Ground-state energy in 12 dimensions of jellium with the Riesz repulsion 1/r¹⁰

Identical classical particles lie in 12 dimensions at mean density 1, with the pair energy v(r) = 1/r¹⁰. A uniform neutralizing background removes the k = 0 Fourier component. Bound e₀, the infimum of the energy per particle e over all periodic configurations, with any cell and any number of particles in it.

Bounds are rounded outwards (lower ones down, upper ones up). Gaps come from the printed bounds.

The potential is a mixture of Gaussians, v = ∫ exp(−τr²) dμ with dμ = τ⁴ dτ/Γ(5). Each is positive and has a positive transform, so it contributes at least the larger of 0 and [(π/τ)⁶ − 1]/2, before the background is subtracted. So split v at τ = π into the narrow part s = Γ(5, πr²)/(Γ(5) r¹⁰) and the wide part w, with ŵ(k) = ∫₀^π (π/τ)⁶ exp(−π²k²/τ) dμ. Poisson summation gives
e = b + ½ Σ n s(r) + ½ Σ m ŵ(k),
where n is the mean number of partners at distance r, m ≥ 0 is the Bragg intensity at |k| > 0 (1 for each reciprocal vector of a lattice), and transforms use exp(−2πik·x). Both sums are nonnegative, as in Onsager's argument, so e₀ ≥ b = [−ŝ(0) − w(0)]/2 ≈ (−12.7508 − 2.5502)/2, which rounds down to −7.6505. Here v obeys Newton's theorem, so charges can be smeared over balls of unit volume instead. Their radius is a = 0.97619, and Lieb and Narnhofer's bound is −(36/7)/a¹⁰ ≥ −6.545.

Crystals, with both sums taken over all shells and their tails bounded:
crystal | first two r (n) | ½ Σ n s | first two k (m) | ½ Σ m ŵ | e, at most
Coxeter–Todd | 1.52 (756), 1.861 (4032) | 0.9411 | 1.52 (756), 1.861 (4032) | 0.5185 | −6.190
D₁₂⁺ | 1.414 (264), 1.732 (2048) | 1.2267 | 1.414 (264), 1.732 (2048) | 0.6278 | −5.796
D₁₂ | 1.335 (264), 1.888 (7944) | 2.610 | 1.059 (24), 1.498 (264) | 1.576 | −3.464
D₁₂* | 1.059 (24), 1.498 (264) | 5.381 | 1.335 (264), 1.888 (7944) | 1.178 | −1.091
ℤ¹² | 1 (24), 1.414 (264) | 10.693 | 1 (24), 1.414 (264) | 2.717 | 5.760

The sums can't both be small. For any radial Schwartz function g, Σ n g(r) − Σ m ĝ(k) = ĝ(0) − g(0), so g ≤ s and ĝ ≥ −ŵ give Cohn and Kumar's bound e₀ ≥ b + [ĝ(0) − g(0)]/2. One shell, the same in r and k, satisfies this identity for every cubic in x = πr² times e⁻ˣ if x² − 12x + 28 = 0 and n = m = eˣ/((1/3)x − 1). The larger root is x = 8.828, so r = 1.6764 and n = 3513. A cubic can thus gain at most (3513/2)(0.0003483 + 0.0002116), which rounds up to 0.984. With x = πr² and y = πk², the transform takes x, x², x³ times e⁻ˣ to 6 − y, 42 − 14y + y², 336 − 168y + 24y² − y³ times e⁻ʸ. So
g = (−0.33 + 0.0758x + 0.129x² − 0.0117x³) e⁻ˣ has
ĝ = (1.6116 + 0.0838y − 0.1518y² + 0.0117y³) e⁻ʸ.
Interval arithmetic proves both inequalities for this pair, which gains 0.9708: e₀ ≥ −6.68.

Optimized polynomials, verified in the same way. Gaps are relative to the correlation energy, 6.190, by which the upper bound undercuts the 0 of uncorrelated particles. The shells (uncertified) are the first with a weight over 0.001 in the relaxed optimum, the cheapest n, m ≥ 0 that obey Poisson's formula to that degree. No configuration need have them.
degree | r (n) | k (m) | lower bound | gap | seconds
3 | 1.676 (3513) | 1.676 (3513) | −6.668 | 7.7% | 0.05
7 | 1.611 (1930), 2.229 (6.98×10⁴) | 1.611 (1930), 2.229 (6.98×10⁴) | −6.463 | 4.4% | 0.08
11 | 1.595 (1646), 2.153 (3.92×10⁴) | 1.595 (1646), 2.153 (3.92×10⁴) | −6.411 | 3.6% | 0.09
19 | 1.589 (1551), 2.123 (3.07×10⁴) | 1.589 (1551), 2.123 (3.07×10⁴) | −6.393 | 3.3% | 0.1
31 | 1.588 (1540), 2.119 (2.97×10⁴) | 1.588 (1540), 2.119 (2.97×10⁴) | −6.391 | 3.2% | 0.2
So −6.391 ≤ e₀ ≤ −6.190.

On the Coxeter–Todd crystal, the slack n (s − g)/2 or m (ŵ + ĝ)/2 of the last g is shared as 22.7% at r = 1.52, 28.7% at r = 1.861, 0.4% at r = 2.149, 16.6% at k = 1.52, 25.1% at k = 1.861, 0.3% at k = 2.149 and 6.2% farther out.